21 free fermions in a polyomino of 15 squares

· · A B ·
C D E F G
H I J K ·
L M N · ·
O · · · ·

A to O are unit squares. Spinless fermions fill the lowest 21 levels λₙ of the continuum −∇² in their union, which has hard walls. Bound each level and the total energy. How evenly do they spread?

Bounds are rounded outwards (lower ones down, upper ones up). Gaps and percentages come from the printed bounds.

With area 15, the Li–Yau bound on the sum is 2π×21²/15 ≥ 184.7. Cutting the region into rectangles, and freeing each side that isn't entirely wall, lowers every level. A rectangle's levels are π² times the sum of (half-waves/length)² along x and y:

piece | size | hard on | levels/π²
ABEFJK | 2×3 | top | 0 + (1/6)² = 1/36; 0 + (1/2)² = 1/4; (1/2)² + (1/6)² = 5/18; (1/2)² + (1/2)² = 1/2; 0 + (5/6)² = 25/36; (1/2)² + (5/6)² = 17/18; 1 + (1/6)² = 37/36; 1 + (1/2)² = 5/4; 0 + (7/6)² = 49/36; (1/2)² + (7/6)² = 29/18; too high: 1 + (5/6)² = 61/36
CDHILM | 2×3 | left, top | (1/4)² + (1/6)² = 13/144; (1/4)² + (1/2)² = 5/16; (3/4)² + (1/6)² = 85/144; (1/4)² + (5/6)² = 109/144; (3/4)² + (1/2)² = 13/16; (3/4)² + (5/6)² = 181/144; (1/4)² + (7/6)² = 205/144; (5/4)² + (1/6)² = 229/144; too high: (5/4)² + (1/2)² = 29/16
G | 1×1 | right, bottom, top | (1/2)² + 1 = 5/4; too high: (3/2)² + 1 = 13/4
N | 1×1 | right, bottom | (1/2)² + (1/2)² = 1/2; too high: (1/2)² + (3/2)² = 5/2
O | 1×1 | left, right, bottom | 1 + (1/2)² = 5/4; too high: 1 + (3/2)² = 13/4

Hard partitions raise every level:

piece | size | levels/π²
AB | 2×1 | (1/2)² + 1 = 5/4; 1 + 1 = 2; too high: (3/2)² + 1 = 13/4
CDEHIJLMN | 3×3 | (1/3)² + (1/3)² = 2/9; (1/3)² + (2/3)² = 5/9; (2/3)² + (1/3)² = 5/9; (2/3)² + (2/3)² = 8/9; (1/3)² + 1 = 10/9; 1 + (1/3)² = 10/9; (2/3)² + 1 = 13/9; 1 + (2/3)² = 13/9; (1/3)² + (4/3)² = 17/9; (4/3)² + (1/3)² = 17/9; 1 + 1 = 2; (2/3)² + (4/3)² = 20/9; (4/3)² + (2/3)² = 20/9; 1 + (4/3)² = 25/9; (4/3)² + 1 = 25/9; too high: (1/3)² + (5/3)² = 26/9
FK | 1×2 | 1 + (1/2)² = 5/4; 1 + 1 = 2; too high: 1 + (3/2)² = 13/4
G, O | 1×1 | 1 + 1 = 2; too high: 1 + 2² = 5

Crouzeix–Raviart levels μₙ on triangles of diameter at most h give 1/λₙ ≤ 1/μₙ + (0.1893h)² (Liu). This proves λ₂₃ ≥ 25.1, which lets the Lehmann–Goerisch method turn 22 piecewise polynomial Ritz functions into lower bounds. Level by level, there are four lower bounds and two upper ones:

n | ≥ cut | ≥ enclosing 5×5 box | ≥ Liu | ≥ Lehmann | ≤ Ritz | ≤ partitioned
1 | 0.27 | 0.78 | 1.75 | 1.7665 | 1.7666 | 2.20
2 | 0.89 | 1.97 | 3.14 | 3.1671 | 3.1672 | 5.49
3 | 2.46 | 1.97 | 5.11 | 5.1575 | 5.1576 | 5.49
4 | 2.74 | 3.15 | 5.45 | 5.4958 | 5.4959 | 8.78
5 | 3.08 | 3.94 | 7.09 | 7.1655 | 7.1656 | 10.97
6 | 4.93 | 3.94 | 7.93 | 8.0364 | 8.0365 | 10.97
7 | 4.93 | 5.13 | 9.63 | 9.7598 | 9.7600 | 12.34
8 | 5.82 | 5.13 | 10.36 | 10.4727 | 10.4728 | 12.34
9 | 6.85 | 6.71 | 11.02 | 11.1735 | 11.1737 | 14.26
10 | 7.47 | 6.71 | 12.26 | 12.4006 | 12.4008 | 14.26
11 | 8.01 | 7.10 | 13.48 | 13.7147 | 13.7148 | 18.65
12 | 9.32 | 7.89 | 13.98 | 14.1797 | 14.1798 | 18.65
13 | 10.14 | 7.89 | 14.50 | 14.7176 | 14.7177 | 19.74
14 | 12.33 | 9.86 | 16.15 | 16.4039 | 16.4041 | 19.74
15 | 12.33 | 9.86 | 17.04 | 17.3064 | 17.3069 | 19.74
16 | 12.33 | 10.26 | 17.87 | 18.1825 | 18.1831 | 19.74
17 | 12.40 | 10.26 | 19.22 | 19.5699 | 19.5709 | 19.74
18 | 13.43 | 11.44 | 19.35 | 19.7391 | 19.7393 | 21.94
19 | 14.05 | 11.44 | 20.26 | 20.6374 | 20.6384 | 21.94
20 | 15.69 | 12.63 | 21.52 | 21.9664 | 21.9686 | 27.42
21 | 15.90 | 13.42 | 22.60 | 23.1089 | 23.1131 | 27.42

Below, bracketing sums the cut and partitioned columns, and the finer Liu row and the last row sum theirs. The other rows are separate runs. Rows with a polynomial degree use Lehmann–Goerisch and Ritz, on meshes that are plain or graded towards the re-entrant corners. Liu's totals are compared with the last upper bound.

method | size | total ≥ | total ≤ | gap/upper | time
bracketing | 5 and 5 pieces | 175 | 332 | 47% | –
Liu, h = 0.50 | 340 edges | 220.6 | – | 20% | 60 ms
Liu, h = 0.13 | 5680 edges | 269.7 | – | 1.6% | 0.8 s
degree 2 | 101 functions | no bound, as Ritz value 22 is 28.03 | 300.2 | – | 8 ms
degree 3 | 241 functions | 262 | 276 | 5.1% | 30 ms
degree 3, graded | 751 functions | 268.4 | 275.0 | 2.4% | 60 ms
degree 5, graded | 3601 functions | 274.121 | 274.134 | 0.0047% | 0.3 s

A uniform gas would have 1.40 particles per unit area. The trial determinant has these densities, uncertified:

   ·    · 1.14 1.16    ·
1.14 1.44 1.83 1.84 1.01
1.50 1.88 1.80 1.12    ·
1.44 1.55 1.21    ·    ·
0.94    ·    ·    ·    ·